An electron and a repulsive charge in a disc with a magnetic field: hypervirial bounds

In effective atomic units, H = ½(−i∇ + A)² + 1/r acts in the 2D continuum region r < 2, with ψ = 0 at r = 2. The vector potential A_φ = ½r describes a uniform field B = 1. States go as e^(imφ). Use moments of the density to locate E, the lowest level with m = −1, and its force on the wall at r = R = 2, meaning −∂E/∂R at fixed potential. Levels are counted within that sector.

Bounds, including intermediate ones, are rounded outwards (lower ones down, upper ones up), and the e at which the search starts is rounded down. Gaps come from the printed numbers.

Here ½(m/r + A_φ)² = 0.5/r² − 0.5 + 0.125r². With r = 2x and e = 8E, u = √r × (radial function) obeys −u″ + Qu = eu, where Q = (3/4)/x² + 4/x − 4 + 4x². Let ∫u² dx = 1 and w = u′(1)². For g(0) = 0, the commutator with g∂ + ∂g gives ⟨Dg⟩ = g(1)w, where Dg = ½g‴ + 2(e − Q)g′ − Q′g. So
  g = x: w = 2e − 4⟨1/x⟩ + 8 − 16⟨x²⟩
  g = x²: w = 4e⟨x⟩ − (3/2)⟨1/x⟩ − 12 + 16⟨x⟩ − 24⟨x³⟩
  g = x³: w = 6e⟨x²⟩ − 20⟨x⟩ + 24⟨x²⟩ − 32⟨x⁴⟩
  g = x⁴: w = 8e⟨x³⟩ + (15/2)⟨x⟩ − 28⟨x²⟩ + 32⟨x³⟩ − 40⟨x⁵⟩
  g = x⁵: w = 10e⟨x⁴⟩ + 24⟨x²⟩ − 36⟨x³⟩ + 40⟨x⁴⟩ − 48⟨x⁶⟩
  g = x⁶: w = 12e⟨x⁵⟩ + (105/2)⟨x³⟩ − 44⟨x⁴⟩ + 48⟨x⁵⟩ − 56⟨x⁷⟩
  g = x⁷: w = 14e⟨x⁶⟩ + 96⟨x⁴⟩ − 52⟨x⁵⟩ + 56⟨x⁶⟩ − 64⟨x⁸⟩
  g = x⁸: w = 16e⟨x⁷⟩ + (315/2)⟨x⁵⟩ − 60⟨x⁶⟩ + 64⟨x⁷⟩ − 72⟨x⁹⟩
If Dg > 0 inside and g(1) ≤ 0, the two sides have opposite signs, so no level has that e. Dg is linear in e, so checking two energies excludes all between. The windows below are placed knowing the levels, from local-energy bounds.

Since 1/r − 0.5 + 0.125r² ≥ 0.444, and the lowest level without it is at least 1.835, E ≥ 2.279. The search therefore starts at e = 18.

g = x − 7x² + 36x³ − 108x⁴ + 156x⁵ − 104x⁶ + 26x⁷ has g(1) = 0 and
  x·Dg = e(2x − 28x² + 216x³ − 864x⁴ + 1560x⁵ − 1248x⁶ + 364x⁷) + 13/2 + 92x − 1642x² + 7616x³ − 14364x⁴ + 12160x⁵ − 2024x⁶ − 6032x⁷ + 5824x⁸ − 1664x⁹.
At e = 18 that is 13/2 + 128x − 2146x² + 11504x³ − 29916x⁴ + 40240x⁵ − 24488x⁶ + 520x⁷ + 5824x⁸ − 1664x⁹, which stays above 0.42 on 0 < x < 1, coming closest near x = 0.89.
At e = 18.5 that is 13/2 + 129x − 2160x² + 11612x³ − 30348x⁴ + 41020x⁵ − 25112x⁶ + 702x⁷ + 5824x⁸ − 1664x⁹, which stays above 0.1 on 0 < x < 1, coming closest near x = 0.56.
This excludes 18 ≤ e ≤ 18.5.

g = 3x − 12x² + 62x³ − 139x⁴ + 303x⁶ − 314x⁷ + 97x⁸ has g(1) = 0 and
  x·Dg = e(6x − 48x² + 372x³ − 1112x⁴ + 3636x⁶ − 4396x⁷ + 1552x⁸) + 6 + 168x − (4949/2)x² + 5332x³ + (23495/2)x⁴ − 45460x⁵ + (103419/2)x⁶ − 23404x⁷ − 10760x⁸ + 20096x⁹ − 6984x¹⁰.
At e = 18.5 that is 6 + 279x − (6725/2)x² + 12214x³ − (17649/2)x⁴ − 45460x⁵ + (237951/2)x⁶ − 104730x⁷ + 17952x⁸ + 20096x⁹ − 6984x¹⁰, which stays above 0.2 on 0 < x < 1, coming closest near x = 0.28.
At e = 19 that is 6 + 282x − (6773/2)x² + 12400x³ − (18761/2)x⁴ − 45460x⁵ + (241587/2)x⁶ − 106928x⁷ + 18728x⁸ + 20096x⁹ − 6984x¹⁰, which stays above 0.41 on 0 < x < 1, coming closest near x = 0.29.
This excludes 18.5 ≤ e ≤ 19.

g = x − 4x² − 2x³ − 127x⁴ + 674x⁵ − 1184x⁶ + 881x⁷ − 239x⁸ has g(1) = 0 and
  x·Dg = e(2x − 16x² − 12x³ − 1016x⁴ + 6740x⁵ − 14208x⁶ + 12334x⁷ − 3824x⁸) + 2 + 56x − (1953/2)x² + 19668x³ − 90392x⁴ + 163696x⁵ − (270413/2)x⁶ + 31324x⁷ + 51008x⁸ − 56384x⁹ + 17208x¹⁰.
At e = 29 that is 2 + 114x − (2881/2)x² + 19320x³ − 119856x⁴ + 359156x⁵ − (1094477/2)x⁶ + 389010x⁷ − 59888x⁸ − 56384x⁹ + 17208x¹⁰, which stays above 1.4 on 0 < x < 1, coming closest near x = 0.71.
At e = 37 that is 2 + 130x − (3137/2)x² + 19224x³ − 127984x⁴ + 413076x⁵ − (1321805/2)x⁶ + 487682x⁷ − 90480x⁸ − 56384x⁹ + 17208x¹⁰, which stays above 1.6 on 0 < x < 1, coming closest near x = 0.79.
This excludes 29 ≤ e ≤ 37.

Local-energy bounds show that the lowest level is the only one between e = 19 and 29, with the next Δ ≈ 36.8 higher. For each degree of g, linear programs extend chains of excluded windows inwards from those two values until the steps become small, each aimed part of the way to the known level and checked exactly. On what is left, any g with g(1) = 1 puts w between the extremes of Dg.
degree | new windows | e ≥ | e ≤ | gap/Δ | w ≥ | w ≤ | seconds
4 | 0 | 19 | 29 | 0.27 | 27 | 53 | 0.06
6 | 0 | 19 | 29 | 0.27 | 32 | 52 | 0.08
8 | 10 | 19.62 | 20.59 | 0.026 | 33.7 | 35.7 | 0.3
10 | 14 | 20.009 | 20.061 | 0.0014 | 34.54 | 34.67 | 0.4
12 | 10 | 20.031 | 20.044 | 3.5e-4 | 34.595 | 34.635 | 0.4
14 | 18 | 20.0366 | 20.0413 | 1.3e-4 | 34.612 | 34.630 | 0.8
16 | 8 | 20.0388 | 20.0413 | 6.8e-5 | 34.6206 | 34.6295 | 0.6
The best of these give 2.50485 ≤ E ≤ 2.50517, and the force w/(2R³) = w/16 lies between 2.16378 and 2.16435.

The eigenfunction has e ≈ 20.04, ⟨1/x⟩ ≈ 1.943, ⟨x⟩ ≈ 0.5734 and ⟨x²⟩ ≈ 0.3551 (uncertified), so the first relation reads w ≈ 40.08 − 7.77 + 8.00 − 5.68 ≈ 34.6.